Frustrating spins 1/2 on an 8-site fragment of the face-centred cubic lattice

All 8 sites have spin s = 1/2. H = Σ J Sᵢ·Sⱼ over 15 bonds:
J = 3 on 1–2, 1–4, 1–5, 3–6, 7–8
J = 2 on 2–6, 4–8, 5–6, 5–8
J = x on 2–3, 2–4, 2–5, 4–5, 4–7, 6–8
As x rises from 0, bound the first point x* at which the ground state's total spin changes.

Bounds are rounded outwards (lower ones down, upper ones up), and the intercepts and slopes of the states' lines are rounded up. Percentages come from the printed bounds.

Write H = A + xB. For x ≤ 0, Lieb–Mattis applies to the sublattices {1,6,8} and {2,3,4,5,7}, of spins 3×1/2 = 3/2 and 5×1/2 = 5/2, so S = 1. Let E be the lowest energy with S = 1, and F that of the other 4 sectors. Certified diagonalization (<0.1 s) gives, at x = 0:
S | multiplets | energy ≥ | slope ⟨B⟩ ≤
0 | 14 | −8.355 | 0.685
1 | 28 | −9.487 | 1.228
2 | 20 | −5.753 | 1.382
3 | 7 | −1.079 | 1.423
4 | 1 | 5.749 | 1.501

Split B into solvable pieces, with S(…) summing spins:
  0.5 S₂·S(3,4,5) ≥ −0.5×(1/2)×(3/2 + 1) = −0.625; likewise S₄·S(2,5,7)
  0.5 S₂·S(3,5) ≥ −0.5×(1/2)×(1 + 1) = −0.5; likewise S₄·S(5,7)
  S₆·S₈ ≥ −(1/2)×(1/2 + 1) = −0.75
Pairs in several pieces get their full J: 2×0.5 = 1 on 2–3, 2–4, 2–5 (and pairs equivalent by symmetry). So B ≥ −2×0.625 − 2×0.5 − 0.75 = −3. By Weyl, F ≥ −8.355 − 3x while E's state at x = 0 gives E ≤ −9.486 + 1.228x, so x* ≥ 1.131/4.228 ≥ 0.267.

E and F are concave, so they lie above their chords and below their states' lines ⟨A⟩ + x⟨B⟩. The spin holds while one of E's lines is under F's chords, and has changed once one of F's lines is under E's chords. A coarse scan first finds the spin changed at x = 2, so start there.
x = 2: E ≥ −7.38 with line −8.601 + 0.612x, and F ≥ −8.813 (S = 0) with line −6.891 − 0.96x.
  −9.486 + 1.228x minus F's chord is −1.131 at 0 and 1.783 at 2, so x* ≥ 2×1.131/2.914 ≥ 0.77.
  −6.891 − 0.96x minus E's chord is 2.596 at 0 and −1.431 at 2, so x* ≤ 2×2.596/4.027 ≤ 1.29.
x = 1: E ≥ −8.32 with line −9.412 + 1.093x, and F ≥ −8.005 (S = 0) with line −7.828 − 0.175x.
  [0, 1] is safe: at worst, at 1, −8.319 < −8.005.
  −9.412 + 1.093x minus F's chord is −0.314 at 1 and 1.587 at 2, so x* ≥ 1 + 1×0.314/1.901 ≥ 1.165.
  −6.891 − 0.96x minus E's chord is 0.469 at 1 and −1.431 at 2, so x* ≤ 1 + 1×0.469/1.9 ≤ 1.247.
x = 1.3: E ≥ −8.002 with line −9.338 + 1.029x, and F ≥ −8.201 (S = 0) with line −7.176 − 0.787x.
  −9.338 + 1.029x minus F's chord is −0.304 at 1 and 0.2007 at 1.3, so x* ≥ 1 + 0.3×0.304/0.5047 ≥ 1.180.
  −7.176 − 0.787x minus E's chord is 0.357 at 1 and −0.1971 at 1.3, so x* ≤ 1 + 0.3×0.357/0.5541 ≤ 1.194.
x = 1.19: E ≥ −8.1158 with line −9.37 + 1.0541x, and F ≥ −8.1151 (S = 0) with line −7.2128 − 0.7581x.
  [1, 1.19] is safe: at worst, at 1.19, −8.1156 < −8.1151.
  −9.37 + 1.0541x minus F's chord is −0.000521 at 1.19 and 0.20133 at 1.3, so x* ≥ 1.19 + 0.11×0.000521/0.201851 ≥ 1.1902.
  −7.2128 − 0.7581x minus E's chord is 0.000861 at 1.19 and −0.19633 at 1.3, so x* ≤ 1.19 + 0.11×0.000861/0.197191 ≤ 1.1905.

So 1.1902 ≤ x* ≤ 1.1905. The width is 0.025% of the lower end, and Weyl's bound reached 22% of that end. To first order in x, S = 0 would cross at (−8.355 + 9.487)/(1.228 − 0.685) ≈ 2.08. Classical spins start to cant near 1.00. Further diagonalization finds a ground state with S = 0 at x = 1.2, 2, 3, 4, 6, 10 and 20.